The Jordan–Wigner solution of the XY model on a triangle

Each site has a spin ½ with Pauli matrices X, Y, Z, and a string is a product of these. Enclose the lowest eigenvalue E₀ of
  (a) H = −X₁X₂ − X₂X₃ − X₁X₃ + Y₁Y₂ + Y₂Y₃ + Y₁Y₃
  (b) H = 2X₁X₂ + 2X₂X₃ + 2X₁X₃ + Y₁Y₂ + Y₂Y₃ + Y₁Y₃
  (c) H = 2X₁X₂ + 2X₂X₃ + 2X₁X₃ − 3Y₁Y₂ − 3Y₂Y₃ − 3Y₁Y₃
  (d) H = −X₁X₂ − X₂X₃ − X₁X₃ − Y₁Y₂ − Y₂Y₃ − Y₁Y₃

(a) Let aⱼ = Z₁⋯Zⱼ₋₁Xⱼ and bⱼ = Z₁⋯Zⱼ₋₁Yⱼ, which all anticommute and square to 1. The parity Π = Z₁Z₂Z₃ commutes with H. Then X₁X₂ = ia₂b₁, X₂X₃ = ia₃b₂, X₁X₃ = −ia₁b₃Π, Y₁Y₂ = ia₁b₂, Y₂Y₃ = ia₂b₃, Y₁Y₃ = −ia₃b₁Π. So H = Σ Mⱼₖ iaⱼbₖ in each sector. Rotating the a's and the b's separately makes M diagonal, so the levels are Σ ±ε over its singular values ε. The level −Σε has Π = sign det M, and each change of a sign flips Π.

For Π = 1, M = [[0, 1, 1], [−1, 0, 1], [−1, −1, 0]] and MMᵀ = [[2, 1, −1], [1, 2, 1], [−1, 1, 2]], with characteristic polynomial x³ − 6x² + 9x = x(x − 3)². Its roots x = ε² give
  ε² = 3, so ε = √3, twice
  ε² = 0, so ε = 0
As det M = 0, a zero mode fixes the parity at no cost. The lowest level is −√3 − √3 = −2√3 ≈ −3.4641.

For Π = −1, M = [[0, 1, −1], [−1, 0, 1], [1, −1, 0]] and MMᵀ = [[2, −1, −1], [−1, 2, −1], [−1, −1, 2]], with characteristic polynomial x³ − 6x² + 9x = x(x − 3)². Its roots x = ε² give
  ε² = 3, so ε = √3, twice
  ε² = 0, so ε = 0
As det M = 0, a zero mode fixes the parity at no cost. The lowest level is −√3 − √3 = −2√3 ≈ −3.4641.

So E₀ = −2√3 ≈ −3.4641, and both parities reach it. The term-by-term bound, −6, is 73% too low.

(b) For Π = 1, M = [[0, 1, −2], [2, 0, 1], [−1, 2, 0]] and MMᵀ = [[5, −2, 2], [−2, 5, −2], [2, −2, 5]], with characteristic polynomial x³ − 15x² + 63x − 81 = (x − 9)(x − 3)². Its roots x = ε² give
  ε² = 9, so ε = 3
  ε² = 3, so ε = √3, twice
As det M = −9, the lowest mode must be excited. The lowest level is −√3 − 3 + √3 = −3.

For Π = −1, M = [[0, 1, 2], [2, 0, 1], [1, 2, 0]] and MMᵀ = [[5, 2, 2], [2, 5, 2], [2, 2, 5]], with characteristic polynomial x³ − 15x² + 63x − 81 = (x − 9)(x − 3)². Its roots x = ε² give
  ε² = 9, so ε = 3
  ε² = 3, so ε = √3, twice
As det M = 9, the lowest mode must be excited. The lowest level is −√3 − 3 + √3 = −3.

So E₀ = −3, and both parities reach it. The term-by-term bound, −9, is 200% too low.

(c) For Π = 1, M = [[0, −3, −2], [2, 0, −3], [3, 2, 0]] and MMᵀ = [[13, 6, −6], [6, 13, 6], [−6, 6, 13]], with characteristic polynomial x³ − 39x² + 399x − 361 = (x − 19)²(x − 1). Its roots x = ε² give
  ε² = 19, so ε = √19, twice
  ε² = 1, so ε = 1
As det M = 19, no mode need be excited. The lowest level is −1 − √19 − √19 = −1 − 2√19 ≈ −9.7178.

For Π = −1, M = [[0, −3, 2], [2, 0, −3], [−3, 2, 0]] and MMᵀ = [[13, −6, −6], [−6, 13, −6], [−6, −6, 13]], with characteristic polynomial x³ − 39x² + 399x − 361 = (x − 19)²(x − 1). Its roots x = ε² give
  ε² = 19, so ε = √19, twice
  ε² = 1, so ε = 1
As det M = −19, no mode need be excited. The lowest level is −1 − √19 − √19 = −1 − 2√19 ≈ −9.7178.

So E₀ = −1 − 2√19 ≈ −9.7178, and both parities reach it. The term-by-term bound, −15, is 54% too low.

(d) For Π = 1, M = [[0, −1, 1], [−1, 0, −1], [1, −1, 0]] and MMᵀ = [[2, −1, 1], [−1, 2, −1], [1, −1, 2]], with characteristic polynomial x³ − 6x² + 9x − 4 = (x − 4)(x − 1)². Its roots x = ε² give
  ε² = 4, so ε = 2
  ε² = 1, so ε = 1, twice
As det M = 2, no mode need be excited. The lowest level is −1 − 1 − 2 = −4.

For Π = −1, M = [[0, −1, −1], [−1, 0, −1], [−1, −1, 0]] and MMᵀ = [[2, 1, 1], [1, 2, 1], [1, 1, 2]], with characteristic polynomial x³ − 6x² + 9x − 4 = (x − 4)(x − 1)². Its roots x = ε² give
  ε² = 4, so ε = 2
  ε² = 1, so ε = 1, twice
As det M = −2, no mode need be excited. The lowest level is −1 − 1 − 2 = −4.

So E₀ = −4, and both parities reach it. The term-by-term bound, −6, is 50% too low.